Contact wells on a network of wires

(a) A network has the vertices A, B, C, D, E, wires of lengths AB = 1, AC = 1, BD = 1, BE = 1 and AE = 1, and one infinite lead at E. A continuous ψ on it has the energy ∫ψ′² − Σgᵢψ(i)², with g = (3, 3/2, 1/2, 3/2, 3/2) at the vertices. Enclose the lowest energy E₀.
(b) As in (a), with g = (3, 3/2, 3/2, 3/2, 3/2).

Bounds are rounded outwards (lower ones down, upper ones up). Gaps and percentages come from the rounded numbers as printed.

(a) At fixed values v on the wells, the least ∫(ψ′² + κ²ψ²) is κv·Mv. A stretch of length L adds coth κL to M's diagonal at both ends and −1/sinh κL between them, and a half-line adds 1. So E₀ ≥ −κ² exactly when κM − diag g ≥ 0, and as no off-diagonal entry is positive it is enough that κ(Mv)ᵢ ≥ gᵢvᵢ for one positive v. Rational e^κ makes M rational.

κ = ln 8 gives (coth, 1/sinh) = (65/63, 16/63) for L = 1. With v = (1, 1, 1, 1, 1),
  (7/3) ln 8 ≥ 3, as (Mv)₁ = 65/21 − 16/63 − 16/63 − 16/63 = 7/3
  (7/3) ln 8 ≥ 3/2, as (Mv)₂ = −16/63 + 65/21 − 16/63 − 16/63 = 7/3
  (7/9) ln 8 ≥ 1/2, as (Mv)₃ = −16/63 + 65/63 = 7/9
  (7/9) ln 8 ≥ 3/2, as (Mv)₄ = −16/63 + 65/63 = 7/9
  (23/9) ln 8 ≥ 3/2, as (Mv)₅ = −16/63 − 16/63 + 193/63 = 23/9
so E₀ ≥ −ln²8 > −4.33.

κ = ln 5 gives (coth, 1/sinh) = (13/12, 5/12) for L = 1. With v = (1, 1, 1, 3, 1),
  2 ln 5 ≥ 3, as (Mv)₁ = 13/4 − 5/12 − 5/12 − 5/12 = 2
  (7/6) ln 5 ≥ 3/2, as (Mv)₂ = −5/12 + 13/4 − 5/4 − 5/12 = 7/6
  (2/3) ln 5 ≥ 1/2, as (Mv)₃ = −5/12 + 13/12 = 2/3
  (17/6) ln 5 ≥ 9/2, as (Mv)₄ = −5/12 + 13/4 = 17/6
  (7/3) ln 5 ≥ 3/2, as (Mv)₅ = −5/12 − 5/12 + 19/6 = 7/3
so E₀ ≥ −ln²5 > −2.60.

κ = ln(9/2) gives (coth, 1/sinh) = (85/77, 36/77) for L = 1. Then v = (1, 2, 1, 8, 1) has Mv = (111/77, 150/77, 7/11, 608/77, 139/77), and κv·Mv = (111/77 + 300/77 + 7/11 + 4864/77 + 139/77) ln(9/2) < 3 + 6 + 1/2 + 96 + 3/2 = Σgv². So E₀ ≤ −ln²(9/2) < −2.26.

So −2.60 ≤ E₀ ≤ −2.26, a gap of 15% of |E₀|. Numerically (uncertified) E₀ ≈ −2.301. On the same scale the lower bounds −4.33 and −2.60 miss it by 88% and 13%, and the upper by 1.8%.

(b) κ = ln 8 gives (coth, 1/sinh) = (65/63, 16/63) for L = 1. With v = (1, 1, 1, 1, 1),
  (7/3) ln 8 ≥ 3, as (Mv)₁ = 65/21 − 16/63 − 16/63 − 16/63 = 7/3
  (7/3) ln 8 ≥ 3/2, as (Mv)₂ = −16/63 + 65/21 − 16/63 − 16/63 = 7/3
  (7/9) ln 8 ≥ 3/2, as (Mv)₃ = −16/63 + 65/63 = 7/9
  (7/9) ln 8 ≥ 3/2, as (Mv)₄ = −16/63 + 65/63 = 7/9
  (23/9) ln 8 ≥ 3/2, as (Mv)₅ = −16/63 − 16/63 + 193/63 = 23/9
so E₀ ≥ −ln²8 > −4.33.

κ = ln(11/2) gives (coth, 1/sinh) = (125/117, 44/117) for L = 1. With v = (2, 1, 4, 2, 1),
  (54/13) ln(11/2) ≥ 6, as (Mv)₁ = 250/39 − 44/117 − 176/117 − 44/117 = 54/13
  (155/117) ln(11/2) ≥ 3/2, as (Mv)₂ = −88/117 + 125/39 − 88/117 − 44/117 = 155/117
  (412/117) ln(11/2) ≥ 6, as (Mv)₃ = −88/117 + 500/117 = 412/117
  (206/117) ln(11/2) ≥ 3, as (Mv)₄ = −44/117 + 250/117 = 206/117
  (235/117) ln(11/2) ≥ 3/2, as (Mv)₅ = −88/117 − 44/117 + 367/117 = 235/117
so E₀ ≥ −ln²(11/2) > −2.91.

κ = ln 5 gives (coth, 1/sinh) = (13/12, 5/12) for L = 1. Then v = (3, 1, 7, 3, 1) has Mv = (6, 1/3, 19/3, 17/6, 3/2), and κv·Mv = (18 + 1/3 + 133/3 + 17/2 + 3/2) ln 5 < 27 + 3/2 + 147/2 + 27/2 + 3/2 = Σgv². So E₀ ≤ −ln²5 < −2.59.

So −2.91 ≤ E₀ ≤ −2.59, a gap of 12% of |E₀|. Numerically (uncertified) E₀ ≈ −2.616. On the same scale the lower bounds −4.33 and −2.91 miss it by 66% and 11%, and the upper by 0.99%.